The monomer–dimer gas on a two-dimensional net with coordination 3 and 4

The infinite net has sites A, B, C and D in each cell (r₁,r₂). The bonds are A–B, A–D, A–D(0,−1), B–B(0,1), B–C(−1,0), C–C(0,1), C–D and their translates, where a bare letter means cell 0. Dimers cover bonds, no two sharing a site, with activity z = 1. Bound the pressure p = lim (ln Z)/N per site.

Bounds are rounded outwards (lower ones down, upper ones up). Gaps and percentages come from the printed numbers.

By Heilmann–Lieb the matching polynomial's roots are real, with squares x ≤ 4(4 − 1) = 12. So p is the mean of g(x) = ½ ln(1 + x), whose derivatives alternate in sign. By Godsil, ⟨xᵏ⟩ counts closed walks of length 2k on the tree of self-avoiding paths.

From A or D, the paths of 1, 2, … steps number 3, 7, 19, 52, 126, and the closed walks of 2, 4, … steps 3, 3² + 3 + 2×2 = 16, 3³ + 2×3×7 + 3² + 2×2² + 19 = 105, then 777 and 6212.
From B or C, the paths of 1, 2, … steps number 4, 11, 28, 66, 158, and the closed walks of 2, 4, … steps 4, 4² + 2 + 3×3 = 27, 4³ + 2×4×11 + 2² + 3×3² + 28 = 211, then 1766 and 15375.
With one ring of 4 bonds per cell, the mean first departs from that on the tree of all non-reversing paths at k = 4: 2547/2 − 8×1/4 = 2543/2.

For k = 0, 1, …, the moments mₖ = ⟨xᵏ⟩ begin 1, 7/2, 43/2, 158, 2543/2, 21587/2, 94811, 1704941/2. The means of (12 − x)xᵏ begin 17/2, 41/2, 100, 1249/2, 8929/2, 34711.

A Gauss, Radau or Lobatto rule replaces the spectrum by a few weighted nodes with the same moments up to order K, fixing none, one or both ends of x's range as nodes. The others are the roots of a polynomial that is orthogonal under the weight which vanishes at those ends. The rule integrates a Hermite interpolant of g, whose remainder has one sign, so rules with a node at 0 give lower bounds and the others upper bounds.
K = 1: Lobatto gives (17/24) g(0) + (7/24) g(12), so p ≥ 0.374.
   Gauss gives g(7/2), so p ≤ 0.753.
K = 2: Radau gives (37/86) g(0) + (49/86) g(43/7), so p ≥ 0.560.
   Radau gives (289/326) g(41/17) + (37/326) g(12) ≈ 0.544 + 0.146, so p ≤ 0.690.
K = 3: Lobatto gives (573/1600) g(0) + 0.5901 g(200/41) + (121/2336) g(12) ≈ 0 + 0.523 + 0.066, so p ≥ 0.589.
   Gauss, from the roots of 37x² − 331x + 363, gives 0.6523 g(1.280) + 0.3477 g(7.666) ≈ 0.2688 + 0.3754, so p ≤ 0.645.
K = 4: Radau, from the roots of 33x² − 383x + 863, gives (232/863) g(0) + 0.5010 g(3.060) + 0.23015 g(8.546) ≈ 0 + 0.3510 + 0.2596, so p ≥ 0.610.
   Radau, from the roots of 1719x² − 13033x + 11209, gives 0.5760 g(0.9891) + 0.3991 g(6.593) + 0.02493 g(12) ≈ 0.198 + 0.405 + 0.032, so p ≤ 0.635.
K = 5: Lobatto, from the roots of 11209x² − 116289x + 225799, gives 0.2422 g(0) + 0.4710 g(2.587) + 0.2753 g(7.788) + 0.01146 g(12) ≈ 0 + 0.3008 + 0.2992 + 0.0147, so p ≥ 0.614.
   Gauss, from the roots of 2552x³ − 35847x² + 122457x − 61105, gives 0.4456 g(0.5998) + 0.38474 g(4.4245) + 0.16963 g(9.0223) ≈ 0.1047 + 0.3253 + 0.1955, so p ≤ 0.626.
K = 6: Radau, from the roots of 61105x³ − 1013727x² + 4735777x − 5527242, gives 0.19767 g(0) + 0.38156 g(1.7596) + 0.28744 g(5.5237) + 0.13333 g(9.3066) ≈ 0 + 0.1937 + 0.2695 + 0.1555, so p ≥ 0.6187.
   Radau, from the roots of 656267x³ − 8482401x² + 25911095x − 10914834, gives 0.40783 g(0.49988) + 0.382900 g(3.90487) + 0.20413 g(8.5205) + 0.005139 g(12) ≈ 0.082664 + 0.304449 + 0.229998 + 0.006591, so p ≤ 0.6238.

Gaps are relative to the last row's midpoint, p ≈ 0.621, and some odd K are skipped.
K | p ≥ | p ≤ | gap/p
6 | 0.6187 | 0.6238 | 0.82%
7 | 0.6195 | 0.6219 | 0.39%
8 | 0.6203 | 0.6215 | 0.19%
10 | 0.62072 | 0.62100 | 0.045%
12 | 0.620818 | 0.620885 | 0.011%
14 | 0.620839 | 0.620857 | 0.0029%
16 | 0.6208453 | 0.6208497 | 0.00071%
These rules and 16 exact moments took 0.4 s. The Mayer series begins 7/4 − 43/8 + 79/3 − 2543/16 ≈ −136.2, with growing terms. At K = 8, knowing only x ≤ 24 gives p ≤ 0.6217, and having no ceiling p ≤ 0.6219, which multiply the gap by 1.2 and 1.3.

The covered share of the sites is ρ = ⟨zx/(1 + zx)⟩. Its derivatives in x alternate too, and the rules without the top node are Padé approximants. These are the first few.
ρ ≤ 7z/(2 + 7z) ≤ 0.7778
ρ ≥ 49z/(14 + 86z) = 0.4900
ρ ≤ (259z + 726z²)/(74 + 662z + 726z²) ≤ 0.6738
ρ ≥ (231z + 1262z²)/(66 + 766z + 1726z²) ≥ 0.5836
ρ ≤ (17864z + 141193z² + 122210z³)/(5104 + 71694z + 244914z² + 122210z³) ≤ 0.6336
K = 16 gives 0.616399 ≤ ρ ≤ 0.616444. The Bethe approximation, which ignores rings, gives p ≈ 0.6208561, and that lies 0.0010% of p above the upper bound.